The Neumann gap of a polyomino of 15 squares

· A · · B · ·
· C D E F G H
I J K L M · ·
N O · · · · ·

With ∂ψ/∂n = 0 on the boundary of these 15 unit squares, the continuum −∇² has λ₁ = 0. Bound λ₂. How good are the upper bounds from its area and moments?

Bounds are rounded outwards (lower ones down, upper ones up). Widths and ratios come from the printed bounds.

Let m be the mean of ψ on a square. Over adjacent pairs, Σ(m − m′)² ≤ ∫|∇ψ|², and the variance within the squares is at most ∫|∇ψ|²/π². Adding the variances between and within them gives 1/λ₂ ≤ 1/a + 1/π², where a is the gap of the squares' graph Laplacian.

Dropping JK, KL, LM and NO leaves a tree. Join every pair of squares by its path. By Cauchy–Schwarz, 15/a is at most the largest total length of the paths through one link.

link | smaller side | sizes | each side's summed distances to it | total length
DE | BEFGHLM | 7, 8 | 11, 16 | 7×8 + 8×11 + 7×16 = 256
CD | ACIJNO | 6, 9 | 9, 19 | 6×9 + 9×9 + 6×19 = 249
EF | BFGHM | 5, 10 | 5, 25 | 5×10 + 10×5 + 5×25 = 225
CJ | IJNO | 4, 11 | 4, 29 | 4×11 + 11×4 + 4×29 = 204
IJ | IN | 2, 13 | 1, 41 | 2×13 + 13×1 + 2×41 = 121
FG | GH | 2, 13 | 1, 37 | 2×13 + 13×1 + 2×37 = 113
IN | N | 1, 14 | 0, 54 | 14 + 54 = 68
GH | H | 1, 14 | 0, 50 | 14 + 50 = 64
JO | O | 1, 14 | 0, 43 | 14 + 43 = 57
BF | B | 1, 14 | 0, 39 | 14 + 39 = 53
FM | M | 1, 14 | 0, 39 | 14 + 39 = 53
AC | A | 1, 14 | 0, 36 | 14 + 36 = 50
EL | L | 1, 14 | 0, 34 | 14 + 34 = 48
DK | K | 1, 14 | 0, 33 | 14 + 33 = 47

So a ≥ 15/256 and λ₂ ≥ 0.0582. The full Laplacian has the diagonal (1, 1, 3, 3, 3, 4, 2, 1, 2, 4, 3, 3, 2, 2, 2). With 0.168 taken off it, the pivots are 0.832, 0.832, 1.63, 2.22, 2.38, 2.21, 1.38, 0.107, 1.83, 2.45, 1.48, 0.740, −5.76, 1.15, 0.0057. Only M's is negative, so a > 0.168 and λ₂ ≥ 0.165. From above, try a bilinear ψ with these corner values:

  · −10 −11   ·  15  14   ·   ·
  · −10  −8   0  11  16  22  24
−16 −13  −8   0   8  14  22  24
−16 −15 −11  −1   7  10   ·   ·
−17 −16 −15   ·   ·   ·   ·   ·

Summed from A to O, ∫|∇ψ|² = (24 + 66 + 96 + 384 + 564 + 220 + 304 + 24 + 34 + 160 + 514 + 390 + 168 + 12 + 84)/6 = 1522/3, ∫ψ² = (3432 + 7080 + 3468 + 768 + 1092 + 5512 + 12472 + 19056 + 8116 + 5050 + 1156 + 636 + 3504 + 9222 + 7350)/36 = 43957/18 and ∫ψ = 1/4. Without its mean, ψ gives λ₂ ≤ 0.208. On triangles of diameter h, Crouzeix–Raviart elements with Liu's correction, and conforming linear ones, give these lower and upper bounds:

h | edges | lower | upper | width/upper | time
1 | 102 | 0.176 | 0.209 | 16% | 8 ms
1/2 | 384 | 0.185 | 0.198 | 6.6% | 20 ms
1/4 | 1488 | 0.1893 | 0.1942 | 2.5% | 30 ms
1/8 | 5856 | 0.1907 | 0.1927 | 1.0% | 0.2 s (also bounding λ₃ to λ₆)

From the picture's lower left corner, the centroid is (89/30, 61/30), the variances of x and y are 2939/900 and 779/900, and their covariance is 154/225. So 4x + y, less its mean, gives λ₂ ≤ 0.291, which is 1.5 times the table's 0.1927. The disc of equal area (Szegő–Weinberger) gives 1.8412²π/15 ≤ 0.711, or 3.7 times.